Two equal rooms joined by one door

The hard box 0 < x < 8, 0 < y < 5 has a thin hard wall at x = 4, open for 0 < y < 3. Bound the lowest levels of the continuum −∇².

Bounds, including those on the lowest level's shift, are rounded outwards (lower ones down, upper ones up). Gaps and the shift come from the printed numbers.

Without the wall, the first levels are 89π²/1600 = 0.5490 and 41π²/400 = 1.01163. With the door shut, the first is 41π²/400 = 1.01163. At energy E, the mode sin qy with q = mπ/5 has κ = √(q² − E), and with unit value at the wall and zero at both ends, its slope drops there by D = 2κ coth 4κ.

Weinstein's method lowers the levels by relaxing ψ = 0 on the wall to the single condition ∫gψ dy = 0. Take g = 6 on (3, 3.25) and 1 on (3.25, 5), so that G = ∫g sin qy dy = [6 cos(3q) − 5 cos(13q/4) − cos(5q)]/q. At E = 0.744:

m | κ | D | G | G²/D ≤
1 | 0.59094i | −1.200 | 2.2534 | −4.231
2 | 0.9139 | 1.830 | −2.3198 | 2.941
3 | 1.676 | 3.352 | 0.486 | 0.071
4 | 2.3606 | 4.721 | 0.955 | 0.194
5 | 3.021 | 6.042 | −0.466 | 0.036
6 | 3.670 | 7.340 | −1.035 | 0.146
7 | 4.313 | 8.626 | 1.509 | 0.264
8 | 4.952 | 9.904 | −0.360 | 0.014
9 | 5.589 | 11.18 | −0.939 | 0.079
10 | 6.224 | 12.45 | 0.796 | 0.051

The later terms add at most 0.417, for a total of at most −0.018. A negative total means that the constraint removes the one level below E, so λ₁ ≥ 0.744. From above, let ψ solve −∇²ψ = Eψ in each room. Across the door it is piecewise linear, with 0 at the ends and 6 at 1.5 and 5 at 2.5. Its transform is F = [5 sin(3q/2) + 9 sin(5q/2) − 10 sin(3q)]/q². At E = 0.77:

m | κ | D | F | F²D ≤
1 | 0.61255i | −1.480 | 8.953 | −118.6
2 | 0.8995 | 1.8017 | 6.7335 | 81.7
3 | 1.66825 | 3.337 | −0.444 | 0.7
4 | 2.355 | 4.710 | −1.971 | 18.3
5 | 3.0166 | 6.033 | 0.405 | 1.0
6 | 3.6664 | 7.333 | 0.462 | 1.6
7 | 4.310 | 8.620 | −0.689 | 4.1
8 | 4.9494 | 9.899 | −0.044 | 0.1
9 | 5.586 | 11.17 | 0.705 | 5.6
11 | 6.856 | 13.71 | −0.472 | 3.1

The modes that the table skips have F = 0. The later terms add at most 2.3, for a total of at most −0.1. This has the sign of ∫|∇ψ|² − Eψ², so λ₁ ≤ 0.77. With several functions of each kind the sums become matrices, whose negative eigenvalues count the levels. The first row below starts afresh, with a constant g on each piece of wall and a single hat function in each door, and later rows subdivide these, most finely near the wall's tips. Levels that the first row already fixes to within 0.05% are left out.

functions g, ψ | λ₁ | λ₃ | λ₅ | λ₁'s gap/shift | time
1, 1 | 0.701 to 0.809 | 1.763 to 1.812 | 2.21 to 2.38 | 42% | 90 ms
4, 3 | 0.749 to 0.765 | 1.781 to 1.803 | 2.289 to 2.312 | 6.2% | 0.1 s
7, 7 | 0.7537 to 0.7573 | 1.783 to 1.787 | 2.296 to 2.302 | 1.4% | 0.2 s
14, 15 | 0.75511 to 0.75543 | 1.784 to 1.785 | 2.298 to 2.299 | 0.12% | 0.3 s

The shift of λ₁ from the shut room is 0.2562 to 0.2566, and the table divides by the first. This shift is also the splitting from the lowest odd state, since that ignores the door.